Three quarks of masses 1, 2 and 5 with a Coulomb strength of 0.1

In the 3D continuum (ħ = 1), with no exchange symmetry imposed, H = p₁²/2 + p₂²/4 + p₃²/10 + Σ (rᵢⱼ − 1/(10rᵢⱼ)). Bound the lowest energy E at zero total momentum.

Final and intermediate bounds are rounded outwards (lower ones down, upper ones up), with their coefficients rounded in the safe direction. Gaps come from the printed numbers.

1. Sharing the kinetic energy. Each of these momenta is conjugate to its pair's separation, and is squared using p₁ + p₂ + p₃ = 0:
k₁₂ = 0.6p₁ − 0.4p₂, k₁₂² = 0.6p₁² + 0.4p₂² − 0.24p₃²
k₁₃ = 0.7p₁ − 0.3p₃, k₁₃² = 0.7p₁² − 0.21p₂² + 0.3p₃²
k₂₃ = 0.6p₂ − 0.4p₃, k₂₃² = −0.24p₁² + 0.6p₂² + 0.4p₃²
The kinetic energy is at least 0.471k₁₂² + 0.391k₁₃² + 0.239k₂₃², term by term:
p₁²: 0.6·0.471 + 0.7·0.391 − 0.24·0.239 ≤ 1/2
p₂²: 0.4·0.471 − 0.21·0.391 + 0.6·0.239 ≤ 1/4
p₃²: −0.24·0.471 + 0.3·0.391 + 0.4·0.239 ≤ 0.1

2. The pairs. H is at least the sum of three pair Hamiltonians, each its ak² plus its potential. If φu > 0 and Q = r(h − ε)(φu)/φ ≥ 0, then h ≥ ε, by Barta's inequality. The polynomial u is the series solution of Q = 0, cut off and rounded down.
As 0.471 ≥ 1/2.13, pair 12 is at least h/2.13, with h = −∇² − 0.213/r + 2.13r.
ε = 3.53, φ = exp(−2.6r): Q = −ru″ − (2 − 5.2r)u′ + (4.987 − 10.29r + 2.13r²)u.
Then u = 1 + 2.49r + 2.51r² + 1.26r³ gives Q ≥ 0.007 + 0.01563r + 0.00927r² + 5.415r³ − 7.620r⁴ + 2.683r⁵ ≥ 0, as 7.620² ≤ 4·5.415·2.683.
As 0.391 ≥ 1/2.56, pair 13 is at least h/2.56, with h = −∇² − 0.256/r + 2.56r.
ε = 3.95, φ = exp(−2.7r): Q = −ru″ − (2 − 5.4r)u′ + (5.144 − 11.24r + 2.56r²)u.
Then u = 1 + 2.57r + 2.64r² + 1.31r³ gives Q ≥ 0.004 + 0.01808r + 0.04536r² + 4.866r³ − 7.966r⁴ + 3.353r⁵ ≥ 0, as 7.966² ≤ 4·4.866·3.353.
As 0.239 ≥ 1/4.19, pair 23 is at least h/4.19, with h = −∇² − 0.419/r + 4.19r.
ε = 5.33, φ = exp(−3.1r): Q = −ru″ − (2 − 6.2r)u′ + (5.781 − 14.94r + 4.19r²)u.
Then u = 1 + 2.89r + 3.28r² + 1.72r³ gives Q ≥ 0.001 + 0.00509r + 0.00708r² + 5.041r³ − 11.96r⁴ + 7.206r⁵ ≥ 0, as 11.96² ≤ 4·5.041·7.206.
So E ≥ 3.53/2.13 + 3.95/2.56 + 5.33/4.19 ≥ 4.472.

3. A Gaussian. Take ψ = exp(−(2r₁₂² + 3r₁₃² + 5r₂₃²)/2), and read its coefficients as conductances, with Laplacian
L = [5, −2, −3; −2, 7, −5; −3, −5, 8].
With node 3 grounded, its inverse is [7, 2; 2, 5]/31.
The resistances Rᵢⱼ are 8 (12), 7 (13) and 5 (23), over 31. Each component of rᵢⱼ has the variance Rᵢⱼ/2, so ⟨r⟩ = 2√(R/π) and ⟨1/r⟩ = 2/√(πR), while ⟨pᵢ²⟩ = 3Lᵢᵢ/2. The kinetic energy is (3/4)(5 + 7/2 + 8/5) = 7.575, Σ⟨1/r⟩ = 2√(31/π)·(1/√8 + 1/√7 + 1/√5) ≥ 7.4054, and Σ⟨r⟩ = 2(√8 + √7 + √5)/√(31π) ≤ 1.5626.

4. The upper bound. Stretching that state by t gives ⟨H⟩ ≤ 7.575/t² + 1.5626t − 0.74054/t. At t = 2.06, E ≤ 4.645.

Result: 4.472 ≤ E ≤ 4.645. The gap is 9.7% of the trial state's kinetic energy, 7.575/2.06² ≈ 1.79. Exact pair levels, which guided each ε, would give 4.612, and a basis of Gaussians gives 4.626 (both uncertified).

Second case. With no exchange symmetry imposed, H = p₁²/2 + p₂²/4 + p₃²/10 + Σ (rᵢⱼ − 1/(4rᵢⱼ)).

1. Sharing the kinetic energy.
k₁₂ = 5p₁/8 − 3p₂/8, k₁₂² = 5p₁²/8 + 3p₂²/8 − 15p₃²/64
k₁₃ = 3p₁/4 − p₃/4, k₁₃² = 3p₁²/4 − 3p₂²/16 + p₃²/4
k₂₃ = 0.6p₂ − 0.4p₃, k₂₃² = −0.24p₁² + 0.6p₂² + 0.4p₃²
The kinetic energy is at least 0.437k₁₂² + 0.386k₁₃² + 0.264k₂₃², term by term:
p₁²: (5/8)·0.437 + (3/4)·0.386 − 0.24·0.264 ≤ 1/2
p₂²: (3/8)·0.437 − (3/16)·0.386 + 0.6·0.264 ≤ 1/4
p₃²: −(15/64)·0.437 + (1/4)·0.386 + 0.4·0.264 ≤ 0.1

2. The pairs.
As 0.437 ≥ 1/2.29, pair 12 is at least h/2.29, with h = −∇² − 0.5725/r + 2.29r.
ε = 3.31, φ = exp(−2.7r): Q = −ru″ − (2 − 5.4r)u′ + (4.8275 − 10.6r + 2.29r²)u.
Then u = 1 + 2.413r + 2.346r² + 1.114r³ gives Q ≥ 0.0015 + 0.0029575r + 0.006315r² + 4.0828r³ − 6.4361r⁴ + 2.5510r⁵ ≥ 0, as 6.4361² ≤ 4·4.0828·2.5510.
As 0.386 ≥ 1/2.60, pair 13 is at least h/2.60, with h = −∇² − 0.65/r + 2.60r.
ε = 3.54, φ = exp(−2.8r): Q = −ru″ − (2 − 5.6r)u′ + (4.95 − 11.38r + 2.6r²)u.
Then u = 1 + 2.475r + 2.455r² + 1.173r³ gives Q ≥ 0.00125r + 0.00675r² + 4.0098r³ − 6.9658r⁴ + 3.0498r⁵ ≥ 0, as 6.9658² ≤ 4·4.0098·3.0498.
As 0.264 ≥ 1/3.79, pair 23 is at least h/3.79, with h = −∇² − 0.9475/r + 3.79r.
ε = 4.24, φ = exp(−3.2r): Q = −ru″ − (2 − 6.4r)u′ + (5.4525 − 14.48r + 3.79r²)u.
Then u = 1 + 2.726r + 2.971r² + 1.545r³ gives Q ≥ 0.0005 + 0.003915r + 0.0056975r² + 5.3995r³ − 11.112r⁴ + 5.8555r⁵ ≥ 0, as 11.112² ≤ 4·5.3995·5.8555.
So E ≥ 3.31/2.29 + 3.54/2.60 + 4.24/3.79 ≥ 3.925.

3. A Gaussian. As in the last case.

4. The upper bound. Stretching that state by t gives ⟨H⟩ ≤ 7.575/t² + 1.5626t − 1.8513/t. At t = 1.95, E ≤ 4.090.

Result: 3.925 ≤ E ≤ 4.090. The gap is 8.3% of the trial state's kinetic energy, 7.575/1.95² ≈ 1.99. Exact pair levels would give 4.032, and a basis of Gaussians gives 4.054 (both uncertified).